Chiral Rabi model with a Stark term: seventh level of a sector

A doublet (σz = ±1, σ₊ = σ₋† = |↑⟩⟨↓|) couples to untruncated oscillators a and b. In units of a's quantum,
H = a†a + 1.5b†b + 0.5σz − 0.25σz a†a + 0.6(aσ₊ + a†σ₋) + 0.6(b†σ₊ + bσ₋).
Enclose the seventh-lowest eigenvalue E among the states that H connects to |0,0,↑⟩ (no quanta in a, none in b).

Bounds are rounded outwards (lower ones down, upper ones up). Gaps come from the printed numbers.

bσ₋ annihilates |0,0,↑⟩, and a†σ₋ and b†σ₊ alternately generate |0,0,↑⟩, |1,0,↓⟩, |1,1,↑⟩, |2,1,↓⟩, |2,2,↑⟩, …. In this chain d(n) = ⟨n|H|n⟩ and β(n) = ⟨n−1|H|n⟩², counting sites from 0.
|j,j,↑⟩: d(2j) = j + 1.5j + 0.5 − 0.25j = 2.25j + 0.5, β(2j) = 0.36j.
|j+1,j,↓⟩: d(2j+1) = (j+1) + 1.5j − 0.5 + 0.25(j+1) = 2.75j + 0.75, β(2j+1) = 0.36(j+1).
Thus d = 0.5, 0.75, 2.75, 3.5, 5, 6.25, 7.25, 9, … and β = 0, 0.36, 0.36, 0.72, 0.72, 1.08, 1.08, 1.44, ….

For any weight q > 0, a link can lower the energy by at most qψ(n)² + (β/q)ψ(n−1)², by a completed square. So H ≥ diag R, with R(n) = d(n) − q(n) − β(n+1)/q(n+1) and q(0) = 0. For the tail, q(2j) = 0.32j and q(2j+1) = 0.64(j+1) give
R(2j) = 2.25j + 0.5 − 0.32j − 0.5625 = 1.93j − 0.0625,
R(2j+1) = 2.75j + 0.75 − 0.64(j+1) − 1.125 = 2.11j − 1.015.
Beyond site 11, R(n) ≥ R(12) = 11.5175 ≥ x = 7.337, so there the pivots of H − x, eliminated inwards by p(n) = d(n) − x − β(n+1)/p(n+1), are at least q(n). From q(12) = 1.92, rounding down:
p(11): 7.163 − 2.16/1.92 → 6.038
p(10): 4.413 − 2.16/6.038 → 4.055
p(9): 4.413 − 1.8/4.055 → 3.969
p(8): 2.163 − 1.8/3.969 → 1.709
p(7): 1.663 − 1.44/1.709 → 0.82
p(6): −0.087 − 1.44/0.82 → −1.844
p(5): −1.087 + 1.08/1.844 → −0.502
p(4): −2.337 + 1.08/0.502 → −0.186
p(3): −3.837 + 0.72/0.186 → 0.033
p(2): −4.587 − 0.72/0.033 → −26.406
p(1): −6.587 + 0.36/26.406 → −6.574
p(0): −6.837 + 0.36/6.574 → −6.783
With six negative pivots, Sylvester's law of inertia allows at most six levels below x, so E ≥ 7.337.

Cutting the chain after site 11 can only raise each level (Ritz). At x = 7.339, rounding up:
p(11): 7.161 → 7.161
p(10): 4.411 − 2.16/7.161 → 4.11
p(9): 4.411 − 1.8/4.11 → 3.974
p(8): 2.161 − 1.8/3.974 → 1.709
p(7): 1.661 − 1.44/1.709 → 0.819
p(6): −0.089 − 1.44/0.819 → −1.847
p(5): −1.089 + 1.08/1.847 → −0.504
p(4): −2.339 + 1.08/0.504 → −0.196
p(3): −3.839 + 0.72/0.196 → −0.165
p(2): −4.589 + 0.72/0.165 → −0.225
p(1): −6.589 + 0.36/0.225 → −4.989
p(0): −6.839 + 0.36/4.989 → −6.766
Seven are negative, so E < 7.339.

Likewise, with more digits and enough sites to converge, for levels 1 to 8:
level | uncoupled | lower | upper
1 | 0.5 | −0.0472 | −0.0471
2 | 0.75 | 1.0902 | 1.0903
3 | 2.75 | 2.2623 | 2.2624
4 | 3.5 | 3.6387 | 3.6388
5 | 5 | 4.7466 | 4.7467
6 | 6.25 | 6.0380 | 6.0381
7 | 7.25 | 7.3385 | 7.3386
8 | 9 | 8.3968 | 8.3969
Levels 7 and 8 stay at least 1.05 apart.

Levels 6 to 8 have the mean spacing D ≈ 1.18. Each row is a separate certificate, whose pivots keep more digits than the worked ones.
last site kept | lower (pivots) | upper (chain cut there) | gap/D | time
6 | 5.31 (tail) | 8.03 | 2.3 | 5 ms
7 | 7.24 | 7.55 | 0.26 | 4 ms
9 | 7.325 | 7.345 | 0.017 | 5 ms
10 | 7.33809 | 7.33897 | 7.5e-4 | 3 ms
12 | 7.3385085 | 7.3385107 | 1.9e-6 | 4 ms
14 | 7.3385097163 | 7.3385097184 | 1.8e-9 | 4 ms
(tail): set by the least R further out.

The uncertified eigenvector's largest weights are 38% on |3,2,↓⟩, 26% on |4,3,↓⟩ and 13% on |4,4,↑⟩, with ⟨a†a⟩ ≈ 3.32, ⟨b†b⟩ ≈ 2.66 and ⟨σz⟩ ≈ −0.320.